Smearing bounds for an electron gas in three bands

Point charges Z fill space on a rigid background of charge density −3/(4πr_s³), with Coulomb forces, in Hartree units. We bound the ground-state energy per particle, ε, at r_s = 0.15, 1.5, 10 and 100.

Species | Fixed share | Z | Principal masses | Statistics
A | 0.5 | 1 | 1, 1, 2 | Fermi, two flavours
B | 0.2 | 1 | 3, 3, 6 | Fermi, six flavours
C | 0.3 | 1 | 4 | Fermi, eight flavours

Bounds are rounded outwards (lower ones down, upper ones up), and each species' trial energy is rounded up. Gaps come from the printed numbers.

Following Lieb and Narnhofer, smear each charge over a radius R, with a share Q(y) of it within yR. By Newton's theorem that lowers the repulsion, and with the self-energies Z²α/R added the electrostatic energy is positive. Here α = (1 + ∫₀¹Q²/y² dy)/2. The background costs ZβR²/(2r_s³) more, with β = ∫₀¹y² dQ. The best R = r_s∛(Zα/β) bounds the potential energy by −cZ^(5/3)/r_s, where c = (3/2)∛(α²β).

(a) The density ∝ y³(1 + 3y²) has Q = (4/13)y⁶ + (9/13)y⁸, so Q²/y² = (16/169)y¹⁰ + (72/169)y¹² + (81/169)y¹⁴. Then 2α = 1 + 16/1859 + 72/2197 + 27/845 = 129696/120835, and β = 3/13 + 36/65 = 51/65. So ∛(α/β) = 0.8811 and c ≤ 0.9137.

(b) The density ∝ y(1 + y)(1 − y)² has Q = (105/11)y⁴ − (84/11)y⁵ − (70/11)y⁶ + (60/11)y⁷, so Q²/y² = (11025/121)y⁶ − (17640/121)y⁷ − (7644/121)y⁸ + (24360/121)y⁹ − (5180/121)y¹⁰ − (8400/121)y¹¹ + (3600/121)y¹². Then 2α = 1 + 1575/121 − 2205/121 − 2548/363 + 2436/121 − 5180/1331 − 700/121 + 3600/1573 = 78799/51909, and β = 70/11 − 60/11 − 105/22 + 140/33 = 25/66. So ∛(α/β) = 1.261 and c ≤ 0.9031.

(c) The density ∝ y³(1 + y²)(1 − y⁵) has Q = (572/425)y⁶ + (429/425)y⁸ − (312/425)y¹¹ − (264/425)y¹³, so Q²/y² = (327184/180625)y¹⁰ + (490776/180625)y¹² + (184041/180625)y¹⁴ − (356928/180625)y¹⁵ − (569712/180625)y¹⁷ − (226512/180625)y¹⁹ + (97344/180625)y²⁰ + (164736/180625)y²² + (69696/180625)y²⁴. Then 2α = 1 + 29744/180625 + 37752/180625 + 61347/903125 − 22308/180625 − 94952/541875 − 56628/903125 + 32448/1264375 + 164736/4154375 + 69696/4515625 = 2532028928/2181046875, and β = 429/425 + 1716/2125 − 264/425 − 1144/2125 = 1397/2125. So ∛(α/β) = 0.9594 and c ≤ 0.9076.

The uniform ball has α = β = 3/5 and c = 9/10, the best of these. Ideal Fermi seas, with the masses' geometric mean, bound the kinetic energy by (0.5 × 0.552475 + 0.2 × 0.0480637 + 0.3 × 0.0491274)/r_s² = 0.300588/r_s². From above, fermions take the best of a Fermi sea, a polarized one and a polarized determinant of Gaussians on a bcc lattice. The species are either mixed but independent, or apart in neutral domains, and the table has each one's energy per particle.

r_s | 0.15 | 1.5 | 10 | 100
ε ≥, (a) | 7.268 | −0.4756 | −0.08837 | −0.009107
ε ≥, (b) | 7.338 | −0.4685 | −0.08731 | −0.009001
ε ≥, (c) | 7.308 | −0.4715 | −0.08776 | −0.009046
ε ≥, uniform balls | 7.359 | −0.4665 | −0.08700 | −0.008970
A mixed | 22.156 (sea) | 0.0057 (sea) | −0.04066 (crystal) | −0.006140 (crystal)
B mixed | 0.911 (sea) | −0.1582 (crystal) | −0.04121 (crystal) | −0.004884 (crystal)
C mixed | 0.896 (sea) | −0.1776 (crystal) | −0.04697 (crystal) | −0.005585 (crystal)
ε ≤, mixed | 11.529 | −0.0820 | −0.04266 | −0.005722
A apart | 35.956 (sea) | 0.0876 (sea) | −0.04658 (crystal) | −0.007588 (crystal)
B apart | 4.151 (sea) | −0.1745 (polarized) | −0.06455 (crystal) | −0.008168 (crystal)
C apart | 2.949 (sea) | −0.1899 (polarized) | −0.06586 (crystal) | −0.008208 (crystal)
ε ≤, apart | 19.693 | −0.0480 | −0.05595 | −0.007890
best gap/(0.9/r_s) | 70% | 64% | 35% | 12%

With each species in its own neutral domain, the kinetic bound becomes 0.499495/r_s², so ε ≥ 16.199 at r_s = 0.15. That exceeds the upper bound, so there they don't separate in that way.